Quantum bond vibrations in a C₂₇H₁₅⁺ skeleton with seven six-membered rings

In a Su–Schrieffer–Heeger model without Coulomb terms, 26 π electrons in all, each of spin ½, move on 27 carbon atoms, bonded along 1–2–3–4–5–6–7–8–9–10–11–12–13–14–1, 4–13, 5–23–19–20–21–22–17–18–19, 6–11, 7–18, 8–15–16–17, 15–27–26–25–24–16. The one-electron matrix h has −t on each of the 33 bonds, and each t is the coordinate of its own untruncated oscillator, with the potential (t − 1)²/κ and the quantum ω. In units of an unstrained bond's hopping, κ = 0.6 and ω = 0.1. Enclose the ground energy E, counted from the free oscillators' zero-point energy.

Bounds are rounded outwards (lower ones down, upper ones up), and both terms of a bond's energy are rounded so as to lower it. The tables' gaps come from the printed numbers.

At t = 1, det(x + h) = x(x − 1)(x + 1)(x²⁴ − 32x²² + 445x²⁰ − 3549x¹⁸ + 18040x¹⁶ − 61426x¹⁴ + 143279x¹² − 229966x¹⁰ + 251156x⁸ − 181277x⁶ + 81727x⁴ − 20589x² + 2185). The occupied Hückel levels are −2.650, −2.345, −2.067, −1.981, −1.615, −1.544, −1.360, −1.202, −1.158, −1.000, −0.829, −0.767, −0.611, which before rounding give −38.262. A Lewis structure that doubles 1–14, 3–4, 5–23, 6–11, 7–8, 9–10, 12–13, 15–27, 16–24, 17–22, 18–19, 20–21, 25–26, at t = 1.6, gives E ≤ −13·2.6 = −33.8.

At any geometry the electrons' energy is at least −tr|X| − μ, with X = h − μ, and tr|X| ≤ tr(A + XA⁻¹X)/2 for every matrix A > 0. That is quadratic in the t's, so H lies above a set of softened harmonic oscillators. For μ = 0 and a diagonal A, each atom adds −A/2. A bond gains −ct², with c the mean of 1/A on its two atoms, and its ground energy is −c/(1 − κc) + (ω/2)(√(1 − κc) − 1).
A = 2.2, as in McClelland's bound, gives E ≥ −27·1.1 − 33(0.625 + 0.0074) = −50.5692. Better, take A = 2 on the 15 atoms with two bonds and 2.4 on the twelve atoms with three bonds:
nine bonds of type 2–2: c = 1/2, 1 − κc = 7/10, energy −0.7143 − 0.0082
twelve bonds of type 2–3: c = 11/24, 1 − κc = 29/40, energy −0.6322 − 0.0075
twelve bonds of type 3–3: c = 5/12, 1 − κc = 3/4, energy −0.5556 − 0.0067
So E ≥ −(15·2 + 12·2.4)/2 − 9·0.7225 − 12·0.6397 − 12·0.5623 = −50.3265.

From above, relaxing the bonds to t = 1 + κp, with p the bond order, moves the levels to −3.51, −3.13, −2.80, −2.69, −2.21, −2.08, −1.84, −1.63, −1.56, −1.38, −1.14, −1.07, −0.88, at an elastic cost of 6.790. From the unrounded levels, that determinant gives E ≤ −45.040, and mixing in states with one phonon and one electron–hole pair gives E ≤ −45.137 (60 ms). The unrounded levels' HOMO–LUMO gap goes from 0.611 to 0.878. The tables give upper minus lower bound relative to the upper bound's gain over Hückel, here 6.875. The choice A = |X|, with μ at the Fermi level, makes the inequality exact at one geometry. At the relaxed one its diagonal is 1.86, 1.84, 1.82, 2.08, 2.11, 2.07, 2.09, 2.06, 1.82, 1.78, 2.15, 1.67, 2.16, 1.79, 2.11, 2.10, 2.10, 2.08, 2.15, 1.76, 1.87, 1.77, 1.70, 1.81, 1.85, 1.86, 1.81. The first two rows are worked above, and each later bound is a separate certificate with a full matrix A.
A | E ≥ | gap
a number | −50.5692 | 79%
by number of bonds | −50.3265 | 75%
|X| with every t ≈ 1.35 | −45.538 | 5.8%
|X| at the relaxed geometry | −45.453 | 4.6%
optimized (0.1 s) | −45.437 | 4.4%

At the relaxed geometry the comparison potential touches the true one and is convex, so for classical nuclei that geometry is the global minimum (to 10⁻⁶ in energy). The optimized A leaves frequencies of 0.63 to 0.86 times ω. Against the determinant it loses 0.397, 2.3% of that in the potential's minimum and 97.7% in zero-point energy, while the phonon admixture gains 0.097. Uncertified:
bonds | Hückel p | relaxed t | mean t in the lower bound
1–2 | 0.62 | 1.36 | 1.36
1–14 | 0.71 | 1.44 | 1.43
2–3, 24–25 | 0.69 | 1.42 | 1.42
3–4, 16–24 | 0.60 | 1.36 | 1.36
4–5, 8–15 | 0.45 | 1.26 | 1.26
4–13 | 0.52 | 1.32 | 1.31
5–6, 18–19 | 0.52 | 1.31 | 1.31
5–23 | 0.63 | 1.39 | 1.38
6–7 | 0.54 | 1.33 | 1.33
6–11 | 0.50 | 1.30 | 1.30
7–8 | 0.53 | 1.33 | 1.32
7–18 | 0.51 | 1.30 | 1.30
8–9 | 0.57 | 1.33 | 1.33
9–10 | 0.73 | 1.45 | 1.44
10–11 | 0.53 | 1.30 | 1.30
11–12 | 0.59 | 1.37 | 1.36
12–13, 19–20, 19–23 | 0.56 | 1.33 | 1.33
13–14 | 0.55 | 1.32 | 1.32
15–16 | 0.55 | 1.34 | 1.34
15–27 | 0.59 | 1.35 | 1.35
16–17 | 0.43 | 1.24 | 1.24
17–18 | 0.55 | 1.33 | 1.33
17–22 | 0.61 | 1.38 | 1.37
20–21 | 0.69 | 1.42 | 1.41
21–22 | 0.65 | 1.38 | 1.38
25–26 | 0.63 | 1.37 | 1.37
26–27 | 0.70 | 1.42 | 1.42

one change | range of relaxed t | E ≥, relaxed A | E ≥, optimized A | E ≤ | gap
ω = 0.03 | as above | −45.165 | −45.162 | −45.071 | 1.3%
ω = 0.3 | as above | −46.277 | −46.183 | −45.299 | 13%
ω = 0.5 | as above | −47.101 | −46.887 | −45.434 | 20%
ω = 1 | as above | −49.161 | −48.530 | −45.697 | 38%
κ = 0.1 | 1.04 to 1.07 | −39.469 | −39.468 | −39.410 | 5.1%
κ = 0.2 | 1.08 to 1.15 | −40.671 | −40.668 | −40.558 | 4.8%
κ = 0.3 | 1.13 to 1.22 | −41.871 | −41.865 | −41.704 | 4.7%
κ = 1.2 | 1.45 to 1.92 | −52.598 | −52.541 | −51.995 | 4.0%
κ = 1.5 | 1.55 to 2.16 | unstable | −56.090 | −55.425 | 3.9%